A sum of squares for two coupled anharmonic coordinates

(a) A particle in two dimensions has H = −∇² + V with V = x⁴ + 2x²y² − xy/2 + y²/4 (ħ²/2m = 1). E₀ is its lowest energy. Enclose E₀ between a sum of squares and a Gaussian.
(b) As in (a), with V = 4x⁴ + 2x²y² − xy/2 + y²/4.

Bounds are rounded outwards (lower ones down, upper ones up). Gaps and percentages come from the rounded numbers as printed.

(a) For any real vector field W, H = ΣAᵢ†Aᵢ + U with Aᵢ = ∂ᵢ + Wᵢ and U = V + div W − |W|². So E₀ ≥ min U.

W = (x/2, y/2) has div W = 1 and |W|² = x²/4 + y²/4, so
  U = x⁴ + 2x²y² − x²/4 − xy/2 + 1
    = (x² − 1/8)² + 2(xy − 1/8)² + 61/64
and E₀ ≥ 61/64 > 0.953.

W = (x, y/2) has div W = 3/2 and |W|² = x² + y²/4, so
  U = x⁴ + 2x²y² − x² − xy/2 + 3/2
    = (x² − 1/2)² + 2(xy − 1/8)² + 39/32
and E₀ ≥ 39/32 > 1.218.

Upper bound. Let ψ² be Gaussian with covariance C = [[α, κ], [κ, β]] and mean 0, so that its kinetic energy is tr C⁻¹/4. Here ⟨V⟩ = 3α² + 2αβ + 4κ² − κ/2 + β/4. With α = 1/3, β = 1/2 and κ = 0, E₀ ≤ (3/4 + 1/2) + (1/3 + 1/3 + 1/8) = 49/24 < 2.042.

So 1.218 ≤ E₀ ≤ 2.042, a gap of 41% of the zero-point energy (1.99). Numerically (uncertified) E₀ ≈ 1.9790. On the same scale the lower bounds 0.953 and 1.218 miss it by 52% and 38%, and the upper by 3.2%.

(b) W = (x/2, y/2) has div W = 1 and |W|² = x²/4 + y²/4, so
  U = 4x⁴ + 2x²y² − x²/4 − xy/2 + 1
    = 4(x² − 1/32)² + 2(xy − 1/8)² + 247/256
and E₀ ≥ 247/256 > 0.96.

W = (3x/2, y/2) has div W = 2 and |W|² = 9x²/4 + y²/4, so
  U = 4x⁴ + 2x²y² − 9x²/4 − xy/2 + 2
    = 4(x² − 9/32)² + 2(xy − 1/8)² + 423/256
and E₀ ≥ 423/256 > 1.65.

Upper bound. Here ⟨V⟩ = 12α² + 2αβ + 4κ² − κ/2 + β/4. With α = 1/5, β = 3/5 and κ = 0, E₀ ≤ (5/4 + 5/12) + (12/25 + 6/25 + 3/20) = 761/300 < 2.54.

So 1.65 ≤ E₀ ≤ 2.54, a gap of 36% of the zero-point energy (2.50). Numerically (uncertified) E₀ ≈ 2.493. On the same scale the lower bounds 0.96 and 1.65 miss it by 61% and 34%, and the upper by 1.9%.